A donor near a hard surface in a strong magnetic field

A unit charge sits at the origin, and the electron is kept to −0.1 < z by a hard wall, with no image forces. In effective atomic units the nonrelativistic electron has H = ½(p + A)² − 50 − 1/r, with A = 50(−y, x, 0), so B = 100, and the lowest Landau level is at 0. In the 3D continuum, enclose E, the lowest level with L_z = −1.

Bounds, including those on constants and percentages, are rounded outwards (lower ones down, upper ones up), as are the least and greatest depths; even an exact value may get a small safety margin. Gaps and percentages come from the printed numbers.

The Landau level n costs 100n. Let Vₙ(z) be the attraction's element between levels 0 and n. A unit charge at the origin has V₀ = √50·[(1 − 2ζ²)g + 2ζ]/2, with ζ = √50·|z| and g = √π exp(ζ²) erfc ζ. That peaks at ½√(50π) ≤ 6.27, where (Vₙ/V₀)² = 1/8, 3/64 and 25/1024 for n = 1, 2, 3, and falls as 1/|z| − 0.02/|z|³. On n ≥ 1, a computed matrix norm gives 1/r ≤ 0.73n√B, so the attraction uses at most 0.73/√100 ≤ 0.074 of those levels' cost. Completing the square on them puts E between the lowest levels of the 1D wells V₀ and
  W = V₀ + Y/0.926,  Y = Σ Vₙχₙ over all n ≥ 1.
Freezing z gives χₙ = Vₙ/(100n), and Schur's test allows the smoothed χₙ = (100n + ½p_z²)⁻¹Vₙ, taken on the whole line. The table's Y is summed from unrounded Vₙ.
z | axial attraction | V₀ | V₁ | V₂ | frozen Y | smoothed Y
0 | ∞ | 6.27 | 2.22 | 1.4 | 0.066 | 0.048
0.05 | 20.0 | 5.79 | 1.78 | 0.97 | 0.039 | 0.033
0.1 | 10.0 | 5.00 | 1.22 | 0.54 | 0.017 | 0.017
0.2 | 5.00 | 3.68 | 0.545 | 0.16 | 0.0031 | 0.0038
0.4 | 2.50 | 2.25 | 0.143 | 0.020 | 2.1e-4 | 2.6e-4
1 | 1.00 | 0.981 | 0.0130 | 4.3e-4 | 1.7e-6 | 1.8e-6
4 | 0.250 | 0.250 | 2.20e-4 | 5.0e-7 | 4.8e-10 | 4.8e-10

The nodes of u″ = −q²u, q² = 2(depth + ε), count the levels below ε. Take ε = −0.696 with the frozen W's greatest depth in each step, and ε = −0.44 with V₀'s least. Start from u(−0.1) = 0, and carry q and u′/u unrounded.
z | greatest | q | final u′/u | least | q | final u′/u
−0.1 to 0.1 | 6.34 | 3.36 | 4.22 | 4.99 | 3.02 | 4.38
0.1 to 0.19 | 5.03 | 2.94 | 2.47 | 3.78 | 2.58 | 2.69
0.19 to 0.27 | 3.8 | 2.49 | 1.64 | 3.03 | 2.28 | 1.86
0.27 to 0.35 | 3.05 | 2.17 | 1.11 | 2.5 | 2.03 | 1.33
0.35 to 0.44 | 2.51 | 1.90 | 0.707 | 2.07 | 1.81 | 0.923
0.44 to 0.54 | 2.09 | 1.67 | 0.397 | 1.73 | 1.61 | 0.606
0.54 to 0.64 | 1.75 | 1.45 | 0.178 | 1.49 | 1.45 | 0.372
0.64 to 0.77 | 1.5 | 1.27 | −0.0322 | 1.25 | 1.27 | 0.152
0.77 to 0.9 | 1.26 | 1.06 | −0.181 | 1.08 | 1.13 | −0.0151
0.9 to 1.1 | 1.09 | 0.888 | −0.353 | 0.892 | 0.951 | −0.199
1.1 to 1.3 | 0.896 | 0.632 | −0.466 | 0.76 | 0.800 | −0.342
1.3 to 1.5 | 0.763 | 0.366 | −0.544 | 0.66 | 0.663 | −0.462
1.5 to 1.9 | 0.663 | 0.257i | −0.661 | 0.522 | 0.405 | −0.649
1.9 to 2.5 | 0.525 | 0.585i | −0.749 | 0.398 | 0.290i | −0.975
Beyond 2.5 the depths 0.4 and 0 add a node if u′/u < −0.769 and −0.938. With 0 and 1 nodes, −0.696 ≤ E ≤ −0.44.

With fine steps, and χ₁ to χ_N smoothed and used in the trial f(z)(|0⟩ + Σχₙ|n⟩):
N | lower | upper | gap/binding | seconds
0 | −0.56862 | −0.56799 | 0.11% | 0.2
1 | −0.56860 | −0.56832 | 0.049% | 0.2
3 | −0.56860 | −0.56837 | 0.040% | 0.2
10 | −0.56860 | −0.56838 | 0.039% | 0.2
40 | −0.56860 | −0.56838 | 0.039% | 0.2
Relative gaps use the electron's binding energy at the best upper bound, 0.56838. The adiabatic approximation, which keeps V₀ alone, has its level between −0.56808 and −0.56799. So the fine steps account for a gap of at most 0.016%, and that approximation misses between 0.052% and 0.11% of the binding.

The adiabatic state has ⟨V₀⟩ ≈ 1.13, ⟨z⟩ ≈ 1.3 and √⟨z²⟩ ≈ 1.52 (uncertified), and rms distance from the axis √(4/100) ≈ 0.200.

Varying the wall's z:
wall's z | lower | upper
1 | −0.179732 | −0.179709
0 | −0.44293 | −0.44282
−0.2 | −0.79082 | −0.79039
−0.5 | −1.8011 | −1.7998
−1 | −2.5066 | −2.5053
−2 | −2.6331 | −2.6318